Free energy of a spin-1/2 Heisenberg cluster of seven sites

Quantum spins a, b, c, d, e, f, g of size 1/2 have H = ΣJ S·S′ = a·b + a·c + a·d + a·e + a·f + b·c + c·d + c·f + d·e + d·g. With ħ and Boltzmann's constant 1, bound F = −T ln Z at T = 1.

Bounds are rounded outwards (lower ones down, upper ones up), and the gaps between them come from the printed numbers.

There are 2⁷ = 128 states. With X = S(S + 1) = 3/4, the means mₙ of Hⁿ over them are m₁ = 0, m₂ = ΣJ²XX′/3 = (10×(3/4)²)/3 = 15/8 and, with four triangles, abc, acd, acf and ade, m₃ = (2/3)ΣΠ(JX) − ΣJ³XX′/6 = (2/3)(4×27/64) − (45/8)/6 = 3/16. Exact integer traces give the next ones as 255/32, 0, 2799/64, −315/32.

Adding angular momenta, b·(a + c) ≥ −1, (a·c + a·f + c·f) ≥ −3/4, (a·d + a·e + d·e) ≥ −3/4 and d·(c + g) ≥ −1, so H ≥ −7/2. Parallel spins give the ceiling 5/2.

Z/128 is the mean over the spectrum of φ(x) = exp(−x), whose derivatives alternate in sign. A Gauss, Radau or Lobatto rule replaces the spectrum by a few weighted nodes with the same first K moments. It fixes none, one or both of those two ends as nodes, and the others are the roots of an orthogonal polynomial. By Hermite's remainder it overestimates Z if it has a node at −7/2, and otherwise underestimates it.
K = 2: Radau gives (15/113) φ(−7/2) + (98/113) φ(15/28) ≈ 4.3959 + 0.5076, so F ≥ −6.442.
   Radau gives (10/13) φ(−3/4) + (3/13) φ(5/2) ≈ 1.6285 + 0.0189, so F ≤ −5.351.
K = 3: Lobatto gives (15/256) φ(−7/2) + 0.7673 φ(−3/10) + (39/224) φ(5/2) ≈ 1.940 + 1.036 + 0.014, so F ≥ −5.948.
   Gauss, from the roots of 40x² − 4x − 75, gives 0.518245 φ((1 − √751)/20) + 0.4818 φ((1 + √751)/20) ≈ 1.9404 + 0.1164, so F ≤ −5.573.
K = 4: Radau, from the roots of 39x² − 34x − 57, gives (129/4318) φ(−7/2) + 0.6089 φ((17 − 4√157)/39) + 0.3612 φ((17 + 4√157)/39) ≈ 0.989 + 1.424 + 0.065, so F ≥ −5.760.
   Radau, from the roots of 15x² + 20x − 12, gives 0.3137 φ((−10 − 2√70)/15) + 0.5639 φ((−10 + 2√70)/15) + (129/1054) φ(5/2) ≈ 1.864 + 0.360 + 0.010, so F ≤ −5.655.
K = 5: Lobatto, from the roots of 1628x² + 822x − 1707, gives 0.01646 φ(−7/2) + 0.4303 φ(−1.307) + 0.4494 φ(0.8022) + 0.1038 φ(5/2) ≈ 0.545 + 1.590 + 0.201 + 0.009, so F ≥ −5.705.
   Gauss, from the roots of 3784x³ + 980x² − 16180x − 2547, gives 0.19115 φ(−2.1234) + 0.56426 φ(−0.1568) + 0.24459 φ(2.021) ≈ 1.598 + 0.660 + 0.032, so F ≤ −5.680.
K = 6: Radau, from the roots of x³ − 0.64855x² − 3.4847x + 0.65330, gives 0.0098823 φ(−7/2) + 0.291957 φ(−1.67093) + 0.49613 φ(0.18300) + 0.2020 φ(2.136) ≈ 0.3273 + 1.5524 + 0.4132 + 0.0239, so F ≥ −5.693.
   Radau, from the roots of x³ + 1.7672x² − 2.2650x − 1.8797, gives 0.11835 φ(−2.3863) + 0.49216 φ(−0.63042) + 0.3047 φ(1.249) + 0.08476 φ(5/2) ≈ 1.287 + 0.924 + 0.087 + 0.007, so F ≤ −5.687.

Twenty traces took <0.01 s. Gaps are relative to −T ln 128 − F, which is 0.837 at the last row's midpoint.
K | F ≥ | F ≤ | gap
6 | −5.6922 | −5.6873 | 0.59%
7 | −5.68919 | −5.68841 | 0.093%
8 | −5.68883 | −5.68869 | 0.017%
9 | −5.688747 | −5.688729 | 0.0022%
10 | −5.6887385 | −5.6887361 | 0.00029%
11 | −5.68873692 | −5.68873668 | 2.9×10⁻⁵%
For the lower bound at K = 6, the bond-by-bond floor −15/2 gives −5.7162, and the floor −2.99 from a certified diagonalization gives −5.6905.

The susceptibility has χT = tr M²e^(−H/T)/Z, with M = ΣSᶻ. The same rules bound that trace, on the spectrum weighted by M², and it is divided by the opposite bound on Z. The mean of M² over all states is ΣX/3 = 7/4, that of M²H is (2/9)ΣJXX′ = 5/4, and higher powers of H give 135/32, 413/64, 2535/128, 4505/128. With K = 12:
T | F ≥ | F ≤ | χT ≥ | χT ≤
4 | −19.639 | −19.638 | 1.468 | 1.469
2 | −10.154 | −10.153 | 1.247 | 1.248
1 | −5.689 | −5.688 | 0.948 | 0.949
1/2 | −3.833 | −3.832 | 0.635 | 0.637
1/4 | −3.233 | −3.226 | 0.36 | 0.40